Lower bounds from smaller clusters, for an exciton on a neutral donor with hole mass 1.5 and electron masses 10 and 1 in a plane

Four point charges move in a continuous plane, with H = Σ pᵢ²/2mᵢ + Σᵢ<ⱼ qᵢqⱼ/rᵢⱼ and ħ = 1. Particles 1 to 4 have charges +1, −1, +1, −1 and masses ∞, 10, 1.5, 1. E is the bottom of the spectrum. Labels such as 12 name groups of particles. Bound E by splitting H.

Bounds are rounded outwards (lower ones down, upper ones up). Gaps, and percentages of them, come from the printed numbers.

If H is split into pieces, E is at least the sum of their ground energies. An attraction −g/r with kinetic energy νk²/2, where the momentum k is conjugate to the separation, has the ground energy −2g²/ν. An isolated pair has ν = 1/mᵢ + 1/mⱼ:
attracting pairs | g | ν | energy alone
12 | 1 | 0.1 | −20
14 | 1 | 1 | −2
23 | 1 | 23/30 | −60/23
34 | 1 | 5/3 | −1.2

Drop the repulsions (13, 24) and divide each particle's kinetic energy equally among its attractions. Rounded down, the pairs get ν₁₂ = 0.05; ν₁₄ = 0.5; ν₂₃ = 0.3833; ν₃₄ = 5/6, so E ≥ −2[1/0.05 + 1/0.5 + 1/0.3833 + 1/(5/6)] ≥ −51.618. Better, particle 2 gives all to 12; 3 gives 0.83 to 23 and 0.17 to 34; 4 gives 0.56 to 14 and 0.44 to 34. Then ν₁₂ = 0.1; ν₁₄ = 0.56; ν₂₃ = ν₃₄ = 0.5533, and E ≥ −2[1/0.1 + 1/0.56 + 2 × 1/0.5533] ≥ −30.801.

Any combination Σcₙpₙ with cⱼ − cᵢ = 1 (and c₁ = 0) is conjugate to the separation of i and j. A semidefinite program picks
k₁₂ = p₂ + 0.142p₃ + 0.032p₄, ν₁₂ = 0.0995
k₁₄ = 0.001p₂ + 0.13p₃ + p₄, ν₁₄ = 0.676
k₂₃ = −0.027p₂ + 0.973p₃ + 0.187p₄, ν₂₃ = 0.562
k₃₄ = −0.002p₂ − 0.386p₃ + 0.614p₄, ν₃₄ = 0.805
To three decimals, Σνk² is 0.1p₂² + 0.665p₃² + 0.999p₄², and twice the kinetic energy is 0.1p₂² + 0.667p₃² + p₄². Unrounded, the latter minus the former is positive semidefinite. So E ≥ −2[1/0.0995 + 1/0.676 + 1/0.562 + 1/0.805] ≥ −29.103.

A triple can also keep part of a repulsion. Each takes a positive part of the kinetic form, which fixes its three ν (rounded here, with their shares of the isolated values; the rest of each is spent in triples that lack that pair). Its energy is at least inf (hφ)/φ for its Hamiltonian h and any φ > 0 (Barta). Here log φ is a polynomial of 255 terms in compactified distances, and Bernstein expansions verify the infimum. With optimized shares:
124: potential −0.49/r₁₂ − 0.97/r₁₄ + 0.96/r₂₄, with ν₁₂ = 0.04900 (49%), ν₁₄ = 0.23196 (23%), ν₂₄ = 0.22996 (21%). Its pair 12 alone would have −9.800, and the triple is above −9.8545.
123: potential −0.51/r₁₂ − 0.96/r₂₃ + 0.97/r₁₃, with ν₁₂ = 0.05100 (51%), ν₂₃ = 0.23119 (30%), ν₁₃ = 0.12921 (19%). Its pair 12 alone would have −10.20, and the triple is above −10.2530.
234: potential −0.04/r₂₃ − 0.5/r₃₄ + 0.04/r₂₄, with ν₂₃ = 0.2028 (26%), ν₃₄ = 0.8333 (50%), ν₂₄ = 0.2651 (24%). Its pair 34 alone would have −0.6000, and the triple is above −0.6022.
134: potential −0.03/r₁₄ − 0.5/r₃₄ + 0.03/r₁₃, with ν₁₄ = 0.3738 (37%), ν₃₄ = 0.8333 (50%), ν₁₃ = 0.1026 (15%). Its pair 34 alone would have −0.6000, and the triple is above −0.6029.
So E ≥ −9.8545 − 10.2530 − 0.6022 − 0.6029 ≥ −21.313.

From above, the separately calculated fragments 12 + 34 give E ≤ −21.200, which 200 correlated Gaussians don't improve. Relative to that energy:
pieces | E ≥ | gap | seconds
pairs, equal shares | −51.618 | 143% | –
pairs, tuned shares | −30.801 | 45% | –
pairs, mixed momenta | −29.103 | 37% | 0.04
triples | −21.313 | 0.53% | 120
Thus −21.313 ≤ E ≤ −21.200, from the row for triples. Triples close 99% of the gap that pairs leave.

The rest is uncertified. The triples' own trial energies add up to −21.200, so all of their gap could come from bounding them, and not from the splitting. With the repulsions dropped, the best triples would give about −28.6. The last column is the loss, relative to |E|, of the best splitting without that triple and its copies.
triple | loss without it
124 | 7.7%
123 | 11%
234 | under 0.5%
134 | under 0.5%